Concavity in a coupling for hard-core bosons on a triangle with a tail

The bonds ⟨ij⟩ are 1–2, 1–3, 2–3, 3–4. N bosons, at most one to a site, have H = Σ [V nᵢnⱼ − t(bᵢ†bⱼ + bⱼ†bᵢ)]. Bound the lowest eigenvalue E(V) over the whole range given, and at its midpoint the ground-state mean O of dH/dV, which is Σ nᵢnⱼ.
  (a) N = 2; t = 1 on 1–2, 3–4 and 3 elsewhere; −4 ≤ V ≤ 2
  (b) N = 2; t = 3; −1 ≤ V ≤ 5
  (c) N = 2; t = 3; 2 ≤ V ≤ 6
  (d) N = 2; t = 1; −3 ≤ V ≤ 1

Bounds are rounded outwards (lower ones down, upper ones up). Percentages come from the rounded numbers as printed.

(a) No off-diagonal element is positive, so by Perron–Frobenius some ground state is nonnegative and has every symmetry. Up to the site permutation (1 2), the amplitudes (with their weights) are ψ₁ on 1100 (1), ψ₂ on 1010 (2), ψ₃ on 1001 (2), ψ₄ on 0011 (1). The weight w counts the configurations that share an amplitude. H is symmetric for the squared norm Σ wψ², and ⟨H⟩ = Σ wψ(Hψ)/Σ wψ². On the amplitudes, H acts as
  (Hψ)₁ = Vψ₁ − 6ψ₂
  (Hψ)₂ = −3ψ₁ + (−1 + V)ψ₂ − ψ₃
  (Hψ)₃ = −ψ₂ − ψ₃ − 3ψ₄
  (Hψ)₄ = −6ψ₃ + Vψ₄

For any positive ψ, the lowest level is a weighted average of the entry-by-entry ratios Hψ/ψ, as the overlap of ψ with that nonnegative ground state shows. So the least ratio is a lower bound (Barta). Barta's bound at the two ends:
  at V = −4, ψ = (55, 45, 11, 14) gives Hψ = (−490, −401, −98, −122) and E ≥ −401/45 ≥ −8.92
  at V = 2, ψ = (20, 21, 50, 48) gives Hψ = (−86, −89, −215, −204) and E ≥ −43/10 = −4.3
A minimum of linear functions is concave, so in between E lies above the chord through these bounds: E ≥ −5.84 + 0.77V.

The trial state (13, 11, 7, 8) gives
  E ≤ [−858 − 1254 − 588 − 336 + (169 + 242 + 64)V]/(169 + 242 + 98 + 64) = (−3036 + 475V)/573,
so −6.610 ≤ E(−1) ≤ −6.12. The midpoint's ground state is a trial state at both ends, so E(midpoint ± s) ≤ E(midpoint) ± sO. Thus (−4.3 + 6.12)/3 ≤ O ≤ (−6.12 + 8.92)/3, or 0.606 ≤ O ≤ 0.934. Numerically (uncertified) E(−1) ≈ −6.128 and O ≈ 0.836, so the range is 39% of |O|.

(b) Now
  (Hψ)₁ = Vψ₁ − 6ψ₂
  (Hψ)₂ = −3ψ₁ + (−3 + V)ψ₂ − 3ψ₃
  (Hψ)₃ = −3ψ₂ − 3ψ₃ − 3ψ₄
  (Hψ)₄ = −6ψ₃ + Vψ₄

Barta's bound at the two ends:
  at V = −1, ψ = (46, 60, 51, 39) gives Hψ = (−406, −531, −450, −345) and E ≥ −8.85
  at V = 5, ψ = (15, 27, 57, 31) gives Hψ = (−87, −162, −345, −187) and E ≥ −115/19 ≥ −6.06
The chord gives E ≥ −8.385 + 0.465V.

The trial state (7, 11, 15, 10) gives
  E ≤ [−462 − 2178 − 3240 − 900 + (49 + 242 + 100)V]/(49 + 242 + 450 + 100) = (−6780 + 391V)/841,
so −7.455 ≤ E(2) ≤ −7.13. The ends then give (−6.06 + 7.13)/3 ≤ O ≤ (−7.13 + 8.85)/3, or 0.356 ≤ O ≤ 0.574. Numerically E(2) ≈ −7.133 and O ≈ 0.459, so the range is 47% of |O|.

(c) Now
  (Hψ)₁ = Vψ₁ − 6ψ₂
  (Hψ)₂ = −3ψ₁ + (−3 + V)ψ₂ − 3ψ₃
  (Hψ)₃ = −3ψ₂ − 3ψ₃ − 3ψ₄
  (Hψ)₄ = −6ψ₃ + Vψ₄

Barta's bound at the two ends:
  at V = 2, ψ = (14, 21, 29, 19) gives Hψ = (−98, −150, −207, −136) and E ≥ −136/19 ≥ −7.16
  at V = 6, ψ = (12, 23, 55, 28) gives Hψ = (−66, −132, −318, −162) and E ≥ −81/14 ≥ −5.79
The chord gives E ≥ −7.845 + 0.3425V.

The trial state (5, 8, 15, 9) gives
  E ≤ [−240 − 1344 − 2880 − 810 + (25 + 128 + 81)V]/(25 + 128 + 450 + 81) = (−5274 + 234V)/684,
so −6.475 ≤ E(4) ≤ −6.34. The ends then give (−5.79 + 6.34)/2 ≤ O ≤ (−6.34 + 7.16)/2, or 0.275 ≤ O ≤ 0.410. Numerically E(4) ≈ −6.345 and O ≈ 0.335, so the range is 40% of |O|.

(d) Now
  (Hψ)₁ = Vψ₁ − 2ψ₂
  (Hψ)₂ = −ψ₁ + (−1 + V)ψ₂ − ψ₃
  (Hψ)₃ = −ψ₂ − ψ₃ − ψ₄
  (Hψ)₄ = −2ψ₃ + Vψ₄

Barta's bound at the two ends:
  at V = −3, ψ = (47, 52, 16, 15) gives Hψ = (−245, −271, −83, −77) and E ≥ −245/47 ≥ −5.22
  at V = 1, ψ = (13, 21, 34, 21) gives Hψ = (−29, −47, −76, −47) and E ≥ −47/21 ≥ −2.24
The chord gives E ≥ −2.985 + 0.745V.

The trial state (8, 10, 6, 5) gives
  E ≤ [−160 − 480 − 252 − 60 + (64 + 200 + 25)V]/(64 + 200 + 72 + 25) = (−952 + 289V)/361,
so −3.730 ≤ E(−1) ≤ −3.43. The ends then give (−2.24 + 3.43)/2 ≤ O ≤ (−3.43 + 5.22)/2, or 0.595 ≤ O ≤ 0.895. Numerically E(−1) ≈ −3.438 and O ≈ 0.793, so the range is 38% of |O|.